A one-dimensional mixture of three Bose gases and one Fermi gas with contact repulsion

Spinless particles fill an infinite line, with ħ = 1, total density 1 and pair potentials λc δ(x − x′). We bound the ground-state energy per particle, E, at λ = 0.02, 0.1, 1 and 10.

Species | Density | Mass | c with A | c with B | c with C | c with D
A (boson) | 0.3 | 1 | 3 | 3 | 2 | 1
B (boson) | 0.3 | 1 | 3 | 3 | 1 | 0
C (boson) | 0.2 | 1 | 2 | 1 | 8 | 2
D (fermion) | 0.2 | 0.5 | 1 | 0 | 2 | –

Bounds on E and e(γ) are rounded outwards (lower ones down, upper ones up). Gaps come from the printed numbers.

A Lieb–Liniger gas of density n, inverse mass μ and coupling g has the energy density μn³e(γ)/2, with γ = g/(μn). Here e rises from γ at weak coupling to π²/3, and is enclosed from its integral equation, at the unrounded γ. The lowest state of any symmetry is bosonic, so this is a lower bound for any set of species that share μ and g. Split H into such pieces, where the μ's of those that hold a species add to at most its 1/mass, and the g's of those that hold a pair to at most its λc. The pieces' energies add to a lower bound. Like fermions never meet, so their coupling counts as ∞.

λ | Piece | n | μ | g | γ | e(γ) ≥ | Energy
0.02 | ABC | 0.8 | 0.33 | 0.02 | 0.0758 | 0.067280 | 0.005684
0.02 | AB | 0.6 | 0.67 | 0.04 | 0.0995 | 0.086823 | 0.006283
0.02 | CD | 0.4 | 0.043 | 0.04 | 2.33 | 1.1580 | 0.001593
0.02 | C | 0.2 | 0.627 | 0.1 | 0.797 | 0.53576 | 0.001344
0.02 | D | 0.2 | 1.957 | ∞ | ∞ | 3.2898 | 0.025753
So E ≥ 0.04065. Unused coupling: AC 0.02, AD 0.02.
0.1 | ABC | 0.8 | 0.37 | 0.1 | 0.338 | 0.2618 | 0.02480
0.1 | ACD | 0.7 | 0.18 | 0.1 | 0.794 | 0.5337 | 0.01648
0.1 | AB | 0.6 | 0.449 | 0.1 | 0.371 | 0.2840 | 0.01377
0.1 | CD | 0.4 | 0.082 | 0.1 | 3.05 | 1.364 | 0.00358
0.1 | B | 0.3 | 0.181 | 0.1 | 1.84 | 0.9939 | 0.00243
0.1 | C | 0.2 | 0.368 | 0.5 | 6.79 | 2.018 | 0.00297
0.1 | D | 0.2 | 1.738 | ∞ | ∞ | 3.289 | 0.02287
So E ≥ 0.0869. Unused coupling: AB 0.1.
1 | ABC | 0.8 | 0.39 | 1 | 3.21 | 1.404 | 0.1402
1 | ACD | 0.7 | 0.33 | 1 | 4.33 | 1.649 | 0.0933
1 | AB | 0.6 | 0.275 | 1 | 6.06 | 1.926 | 0.0572
1 | CD | 0.4 | 0.275 | 1 | 9.09 | 2.242 | 0.0197
1 | B | 0.3 | 0.335 | 1 | 9.95 | 2.307 | 0.0104
1 | C | 0.2 | 0.005 | 5 | 5000 | 3.287 | 0.0001
1 | D | 0.2 | 1.395 | ∞ | ∞ | 3.289 | 0.0184
So E ≥ 0.339. Unused coupling: AB 1.
10 | ABC | 0.8 | 0.79 | 10 | 15.8 | 2.602 | 0.5262
10 | ACD | 0.7 | 0.21 | 10 | 68.0 | 3.104 | 0.1118
10 | B | 0.3 | 0.21 | 20 | 317 | 3.248 | 0.0092
10 | D | 0.2 | 1.79 | ∞ | ∞ | 3.289 | 0.0235
So E ≥ 0.670. Unused coupling: AA 10, AB 20, CC 60, CD 10.

From above, a group of species shares one Lieb–Liniger wavefunction, with μ averaged over its particles and g over its pairs. Groups that overlap are independent, and add the mean field λc n n′ for each two of their species. Separate domains divide the line; n is then the density inside one, and its energy is weighted by its share.

λ | Group | Domain (share) | n | μ | g | γ | e(γ) ≤ | Energy
0.02 | AB | 1 (1) | 0.6 | 1 | 0.06 | 0.100 | 0.087231 | 0.009421
0.02 | C | 1 (1) | 0.2 | 1 | 0.16 | 0.800 | 0.53715 | 0.002149
0.02 | D | 1 (1) | 0.2 | 2 | ∞ | ∞ | 3.2899 | 0.026319
Mean field adds 0.006400, so E ≤ 0.04429.
0.1 | AB | 1 (1) | 0.6 | 1 | 0.3 | 0.500 | 0.3660 | 0.03953
0.1 | C | 1 (1) | 0.2 | 1 | 0.8 | 4.00 | 1.585 | 0.00634
0.1 | D | 1 (1) | 0.2 | 2 | ∞ | ∞ | 3.290 | 0.02632
Mean field adds 0.03200, so E ≤ 0.1042.
1 | A | 1 (0.34) | 15/17 | 1 | 3 | 3.40 | 1.453 | 0.1697
1 | B | 2 (0.66) | 5/11 | 1 | 3 | 6.60 | 1.996 | 0.0619
1 | C | 2 (0.66) | 10/33 | 1 | 8 | 26.4 | 2.846 | 0.0261
1 | D | 2 (0.66) | 10/33 | 2 | ∞ | ∞ | 3.290 | 0.0604
Mean field adds 0.2121, so E ≤ 0.531.
10 | AC | 1 (0.58) | 25/29 | 1 | 33.2 | 38.5 | 2.975 | 0.5527
10 | B | 2 (0.42) | 5/7 | 1 | 30 | 42.0 | 2.999 | 0.2295
10 | D | 2 (0.42) | 10/21 | 2 | ∞ | ∞ | 3.290 | 0.1492
So E ≤ 0.932.

Method | λ = 0.02 | λ = 0.1 | λ = 1 | λ = 10
E ≥, pieces of one species (0.03 s per λ) | 0.03291 | 0.0499 | 0.100 | 0.124
E ≥, pieces of up to two species (0.1 s) | 0.03893 | 0.0775 | 0.264 | 0.439
E ≥, pieces of up to three species (0.1 s) | 0.04065 | 0.0869 | 0.339 | 0.670
E ≥, pieces of up to four species (0.1 s) | 0.04065 | 0.0869 | 0.339 | 0.670
E ≤, all independent | 0.04472 | 0.1090 | 0.691 | 6.025
E ≤, one group | 1.97393 | 1.9740 | 1.974 | 1.974
E ≤, all apart | 0.12970 | 0.3077 | 1.026 | 1.755
E ≤, best grouping | 0.04429 | 0.1042 | 0.531 | 0.932
best gap/upper bound | 8.2% | 17% | 36% | 28%